The magnetization curve of the spin-1 XXZ chain with biquadratic exchange

Each site n ∈ ℤ has a spin Sₙ of length 1 (ħ = 1), and

H = H₀ − h Sᶻ_total, with H₀ = Σₙ [SˣₙSˣₙ₊₁ + SʸₙSʸₙ₊₁ + 1.5 SᶻₙSᶻₙ₊₁ − (Sₙ·Sₙ₊₁)²].

Bound M, the ground state's Sᶻ per site, for h ≥ 0.

Bounds on energies, M and h are rounded outwards (lower ones down, upper ones up). Widths come from the printed bounds.

Let e(h) be the ground-state energy per site. At h = 2, the translates of

K = 0.5 (Sˣ₁Sˣ₂ + Sʸ₁Sʸ₂) + 0.5 (Sˣ₃Sˣ₄ + Sʸ₃Sʸ₄) + 0.6 Sᶻ₁Sᶻ₂ + 0.3 Sᶻ₂Sᶻ₃ + 0.6 Sᶻ₃Sᶻ₄ − 0.1 (S₁·S₂)² − 0.8 (S₂·S₃)² − 0.1 (S₃·S₄)² − 0.4 Sᶻ₁ − 0.6 Sᶻ₂ − 0.6 Sᶻ₃ − 0.4 Sᶻ₄

add up to H. The lowest sectors of K begin at −3.830 for total Sᶻ = −1 (16 states), −4.621 for 0 (19), −4.642 for 1 (16) and −4.633 for 2 (10). So e(2) ≥ −4.642.

Below, L ≤ e comes in the same way from clusters of up to seven spins, with optimized weights. These are separate certificates, which are not printed, and L(2) = −4.441 improves on the bound from K. A matrix-product state with ⟨H₀⟩ ≤ ε and magnetization m (both rounded safely) gives e ≤ U = ε − hm, rounded up. Reversing all spins shows that M ≥ 0 for h > 0. A ground state at h is a trial state at h′, so (h′ − h)M ≤ U(h) − L(h′), and the best h′ on each side gives the last column. A cluster certificate proves M = 1 for h > 6.290.

h | ε | m | U | L | proved M
0 | −4.2814 | 0 | −4.2814 | −4.347 | within ±0.076
0.5 | −4.2814 | 0 | −4.2814 | −4.352 | 0 to 0.11
1 | −4.2814 | 0 | −4.2814 | −4.367 | 0 to 0.15
1.5 | −4.207 | 0.0686 | −4.3099 | −4.395 | 0 to 0.18
2 | −4.1452 | 0.1039 | −4.353 | −4.441 | 0.003 to 0.21
2.5 | −4.0625 | 0.1406 | −4.414 | −4.508 | 0.03 to 0.25
3 | −3.9541 | 0.18 | −4.4941 | −4.58 | 0.06 to 0.29
3.5 | −3.8128 | 0.2234 | −4.5947 | −4.667 | 0.10 to 0.34
4 | −3.6279 | 0.2726 | −4.7183 | −4.781 | 0.14 to 0.39
4.5 | −3.3689 | 0.3333 | −4.8687 | −4.926 | 0.20 to 0.45
5 | −3.0408 | 0.4021 | −5.0513 | −5.105 | 0.27 to 0.53
5.5 | −2.5281 | 0.4994 | −5.2748 | −5.317 | 0.34 to 0.62
6 | −1.5622 | 0.6665 | −5.5612 | −5.58 | 0.48 to 0.88
6.5 | 0.5 | 1 | −6 | −6 | 1

The trial states stay at m ≈ 0 from h = 0 to 1, but with U − L up to 0.0856 there, M is held only loosely. The trial state at h = 0 has, averaged over n, ⟨SˣₙSˣₙ₊₁ + SʸₙSʸₙ₊₁⟩ = −0.641, ⟨SᶻₙSᶻₙ₊₁⟩ = −0.654 and ⟨(Sₙ·Sₙ₊₁)²⟩ = 2.659.

At h = 0.5, the rows 0 and 2 give (−4.347 + 4.2814)/0.5 ≤ M ≤ (−4.2814 + 4.441)/1.5. That interval depends on the cluster as follows. The row S₁…S₄ beats the −4.642 of K on the same cluster, because K has simple weights in place of the optimal ones.

cluster | L(0) | L(2) | M(0.5) | width, as a part of saturation | time
S₁S₂ | −6.343 | −6.343 | 0 to 1 | 100% | 0.03 s
S₁S₂S₃ | −4.654 | −4.759 | 0 to 0.32 | 32% | 0.07 s
S₁…S₄ | −4.611 | −4.623 | 0 to 0.23 | 23% | 0.2 s
S₁…S₅ | −4.418 | −4.517 | 0 to 0.16 | 16% | 0.5 s
S₁…S₆ | −4.404 | −4.459 | 0 to 0.12 | 12% | 2 s
up to 7 spins | −4.347 | −4.441 | 0 to 0.11 | 11% | 4 s

The rounded table can't prove an exactly flat plateau, but it limits how wide one can be. A state of magnetization M has ⟨H₀⟩ ≥ L + hM for every row of the first table. To be a ground state it must lie at or below every trial energy, which is possible only between the fields listed here for chosen values of M.

M | ⟨H₀⟩ ≥ | lowest h | highest h
0 | −4.347 | 0 | (−4.1452 + 4.347)/0.1039 ≤ 1.95
1/2 | −2.567 | (−2.567 + 3.0408)/(0.5 − 0.4021) ≥ 4.83 | (−1.5622 + 2.567)/(0.6665 − 0.5) ≤ 6.04